Hydrogen at the focus of a hard spheroid

Let r₁ and r₂ be the distances from z = −1 and z = 1 on the axis. An electron is kept to r₁ + r₂ < 2.5, with ψ = 0 on the boundary and H = −½∇² − 1/r₂, in atomic units. Enclose E, the lowest level with L_z = 0, in the 3D continuum.

Bounds are rounded outwards (lower ones down, upper ones up), as are the least and greatest ratios before they are added. Gaps come from the printed numbers.

Removing the wall gives E ≥ −1/2. The ball of radius 0.25 about the nucleus fits inside, so a local-energy bound in it gives E ≤ 69.10. The ball of radius 2.25 contains the cavity, so a local-energy bound in it gives E ≥ −0.2532.

With ξ, η = (r₁ ± r₂)/2 and ψ = f(ξ)g(η), 2r₁r₂(H − ε)ψ/ψ = α(ξ) + β(η), where
  αf = (1 − ξ²)f″ − 2ξf′ − (2εξ² + 2ξ)f,
  βg = (η² − 1)g″ + 2ηg′ + (2εη² − 2η)g.
For positive f and g that vanish at the wall, min α + min β ≥ 0 proves E ≥ ε, and max α + max β ≤ 0 proves E ≤ ε, since (H − ε)ψ/ψ then has one sign (Barta). Put ξ = 1 + 0.25t in f and η = 1 − 2t in g, with derivatives in t from now on. When a quotient's numerator and denominator are expanded in t^j(1 − t)^(n − j), it is a weighted mean of the ratios of their coefficients.

At ε = 5:
  αf = −(8t + t²)f″ − (8 + 2t)f′ − (12 + 5.5t + 0.625t²)f, and a finite α needs f″(1) = −(10/9)f′(1),
  f = (1 − t)(14 − 5t) = 14 − 19t + 5t²,
  α = (−16 + 13t + 18.75t² + 3.125t³)/(14 − 5t),
  with ratios −16/14 ≈ −1.143, −35/37 ≈ −0.946, −3.25/32 ≈ −0.102, 18.875/9 ≈ 2.097.
  βg = −(t − t²)g″ − (1 − 2t)g′ + (8 − 36t + 40t²)g,
  g = 2 + 13t + 5t² − 38t³ − t⁴ + 34t⁵ − 14t⁶,
  β = (3 + 38t + 24t² − 404t³ + 690t⁴ + 312t⁵ − 1964t⁶ + 1864t⁷ − 560t⁸)/(2 + 13t + 5t² − 38t³ − t⁴ + 34t⁵ − 14t⁶),
  with ratios 3/2 ≈ 1.500, 62/29 ≈ 2.138, 374/152 ≈ 2.461, 706/377 ≈ 1.873, 570/479 ≈ 1.190, 1010/317 ≈ 3.186, 314/106 ≈ 2.962, 46/17 ≈ 2.706, 3/1 ≈ 3.000.
Since −1.15 + 1.18 > 0, E ≥ 5.

At ε = 7:
  αf = −(8t + t²)f″ − (8 + 2t)f′ − (16 + 7.5t + 0.875t²)f,
  f = (1 − t)(29 − 12t + t²) = 29 − 41t + 13t² − t³,
  α = (−136 − 31.5t + 36.625t² + 3t³ − 0.875t⁴)/(29 − 12t + t²),
  with ratios −136/29 ≈ −4.690, −575.5/104 ≈ −5.534, −873.875/139 ≈ −6.287, −562.25/82 ≈ −6.857, −128.75/18 ≈ −7.153.
  βg = −(t − t²)g″ − (1 − 2t)g′ + (12 − 52t + 56t²)g,
  g = 2 + 18t + 19t² − 71t³ − 8t⁴ + 69t⁵ − 28t⁶,
  β = (6 + 72t + 157t² − 1556t³ + 2775t⁴ + 346t⁵ − 5548t⁶ + 5320t⁷ − 1568t⁸)/(2 + 18t + 19t² − 71t³ − 8t⁴ + 69t⁵ − 28t⁶),
  with ratios 6/2 ≈ 3.000, 120/34 ≈ 3.529, 829/201 ≈ 4.124, 1234/533 ≈ 2.315, 290/692 ≈ 0.419, 1882/449 ≈ 4.192, 615/140 ≈ 4.393, 76/20 ≈ 3.800, 4/1 ≈ 4.000.
Since −4.68 + 4.40 < 0, E ≤ 7.

Polynomials fitted to flatten α and β do better, and are checked exactly. Numerical solutions guide the fits and each ε. The ranges are taken at ε ≈ E, and gaps are relative to the rise 6.19 above the free level.
degree | range of α | range of β | lower | upper | relative gap | seconds
2 | 2.5 | 6.0 | 4.3 | 10.7 | 1.0 | 0.2
3 | 0.43 | 3.5 | 4.8 | 8.8 | 0.65 | 0.2
4 | 0.019 | 1.2 | 5.39 | 6.15 | 0.12 | 0.2
6 | 3.3e-5 | 0.11 | 5.662 | 5.724 | 0.010 | 0.1
8 | 2.9e-8 | 0.0056 | 5.6903 | 5.6934 | 5.0e-4 | 0.1
11 | 1.7e-13 | 3.0e-5 | 5.691863 | 5.691881 | 2.9e-6 | 0.1
15 | 5.2e-15 | 6.9e-9 | 5.6918718932 | 5.6918718970 | 6.1e-10 | 0.2
α and β approach the separation constants −2.412 and 2.412 (uncertified).

Scaling the wall and both foci together:
focus's z | lower | upper
0.7 | 12.35113 | 12.35114
0.9 | 7.17749 | 7.17750
1 | 5.69187 | 5.69188
1.4 | 2.64403 | 2.64404